Replacing the long-range repulsion in [5]dendralene by a short-range lower bound

The molecule is C₁₀H₁₂, with the SMILES C=CC(=C)C(=C)C(=C)C=C. Its 10 carbons, numbered in that order, have one π orbital each, and the nine bonds are 1–2–3–4, 5–6, 7–8, 9–10, 3–5, 5–7 and 7–9. The Hamiltonian is H = −Σ tᵢⱼhᵢⱼ + U Σ nᵢ↑nᵢ↓ + Σ Vᵢⱼ(nᵢ − 1)(nⱼ − 1), where hᵢⱼ = Σσ (c†ᵢσ cⱼσ + h.c.) hops along a bond. The hopping tᵢⱼ is 2.2 eV on 2–3, 3–5, 5–7 and 7–9, and 2.6 eV on the other bonds, with U = 8 eV. The geometry is idealized as flat, with bonds of 1.4 Å and 120° angles; 1–2–3–5, 2–3–5–7, 3–5–7–9 and 5–7–9–10 are trans. The last sum has each pair of atoms once. At r Å apart, Vᵢⱼ is the screened form U/(2√(1 + 0.6117r²)) rounded to 0.01 eV, which at the shortest distances gives 2.70 eV at 1.40 Å, 1.87 eV at 2.42 Å and 1.66 eV at 2.80 Å.

E₀ is the lowest energy of this finite Pariser–Parr–Pople model with 10 π electrons. How much of the repulsion can a short-range model keep, while staying below it as an operator?

Bounds are rounded outwards (lower ones down, upper ones up), and the uniform repulsion W is rounded down. Errors come from the printed numbers.

Up to one-body terms the repulsion is ½Σᵢⱼ Vᵢⱼnᵢnⱼ, with Vᵢᵢ = U. Its rows for inequivalent atoms are:
atom 1: 8.00, 2.70, 1.87, 1.66, 1.31, 1.16, 1.02, 0.98, 0.82, 0.69
atom 2: 2.70, 8.00, 2.70, 1.87, 1.87, 1.66, 1.31, 1.16, 1.02, 0.82
atom 3: 1.87, 2.70, 8.00, 2.70, 2.70, 1.87, 1.87, 1.66, 1.31, 1.02
atom 4: 1.66, 1.87, 2.70, 8.00, 1.87, 1.31, 1.66, 1.87, 1.16, 0.98
atom 5: 1.31, 1.87, 2.70, 1.87, 8.00, 2.70, 2.70, 1.87, 1.87, 1.31
atom 6: 1.16, 1.66, 1.87, 1.31, 2.70, 8.00, 1.87, 1.31, 1.66, 1.16

Put xᵢ = nᵢ − 1, so that Σxᵢ = 0; all eigenvalues below are on such neutral vectors. If V − W is positive semidefinite on them, dropping ½x·(V − W)x can only lower the energy. This is Onsager's argument, and it leaves the repulsion W and a one-body potential. The simpler model's ground state, tried in the full H, also gives an upper bound. A uniform on-site W can be as large as V's least eigenvalue, 4.615 eV, whose charge pattern is (0.09, −0.24, 0.47, −0.15, −0.57, 0.22, 0.47, −0.15, −0.24, 0.09). With W = 4.61 eV, the dropped term's mean in H's numerical ground state is spread over V's eigenvectors as follows.

eigenvalue v | ⟨x²⟩ along it | ½(v − 4.61)⟨x²⟩
4.615 | 0.5397 | 0.001
4.783 | 0.5515 | 0.048
5.133 | 0.5238 | 0.137
5.413 | 0.4965 | 0.199
5.668 | 0.4515 | 0.239
6.192 | 0.1363 | 0.108
7.167 | 0.1795 | 0.229
7.557 | 0.0999 | 0.147
10.162 | 0.0211 | 0.059

A small semidefinite program then chooses, for each of three ranges, a W that is positive semidefinite on neutral vectors and makes that mean nearly least, and V − W ⪰ 0 is checked exactly after rounding. The table has one entry of each symmetry class where some W isn't 0.

atom or pair | V | W on-site | W up to one bond | W up to two bonds
1 | 8.00 | 5.68 | 6.11 | 6.30
2 | 8.00 | 4.33 | 5.58 | 5.31
3 | 8.00 | 4.50 | 5.51 | 6.11
4 | 8.00 | 5.16 | 5.73 | 5.66
5 | 8.00 | 4.24 | 4.97 | 6.24
6 | 8.00 | 5.84 | 5.91 | 6.40
1–2 | 2.70 | 0 | 0.63 | 0.59
2–3 | 2.70 | 0 | 0.47 | 0.70
3–4 | 2.70 | 0 | 0.56 | 0.68
3–5 | 2.70 | 0 | 0.36 | 1.04
5–6 | 2.70 | 0 | 0.27 | 1.05
1–3 | 1.87 | 0 | 0 | 0.31
2–4 | 1.87 | 0 | 0 | −0.17
2–5 | 1.87 | 0 | 0 | 0.11
3–6 | 1.87 | 0 | 0 | 0.41
3–7 | 1.87 | 0 | 0 | 0.28
4–5 | 1.87 | 0 | 0 | 0.27

Each interacting model's energy is certified by Barta's inequality in Lieb's cone of spin-reflection-positive states, in about 0.1 s. The best determinant found, which breaks spin symmetry with |n↑ − n↓| up to 0.57, gives −16.162 eV, which is 2.491 eV above the last row's upper bound. Errors are measured from that bound, as shares of this correlation energy.

W | largest eigenvalue of V − W | dropped term's mean in H's state | Σ⟨nᵢ↑nᵢ↓⟩ in the simpler model | E₀ ≥ | E₀ ≤ | lower bound's error
none (Hartree) | 10.16 | 8.082 | 2.50 | −29.386 | −15.819 | 431%
uniform on-site | 5.55 | 1.167 | 1.64 | −19.898 | −18.569 | 50%
on-site | 5.31 | 0.739 | 1.58 | −19.435 | −18.607 | 31%
up to one bond | 3.55 | 0.315 | 1.53 | −18.979 | −18.642 | 13%
up to two bonds | 3.42 | 0.193 | 1.52 | −18.852 | −18.648 | 8.0%
all of V | 0.00 | 0.000 | 1.50 | −18.654 | −18.653 | –

Cutting V off in the fluctuations x, while keeping the one-body potential, isn't safe. Taking U alone or U and the bonds' Vᵢⱼ as W leaves least eigenvalues of −3.39 and −3.91 eV in V − W, and gives energies of about −15.244 and −18.572 eV, both above E₀.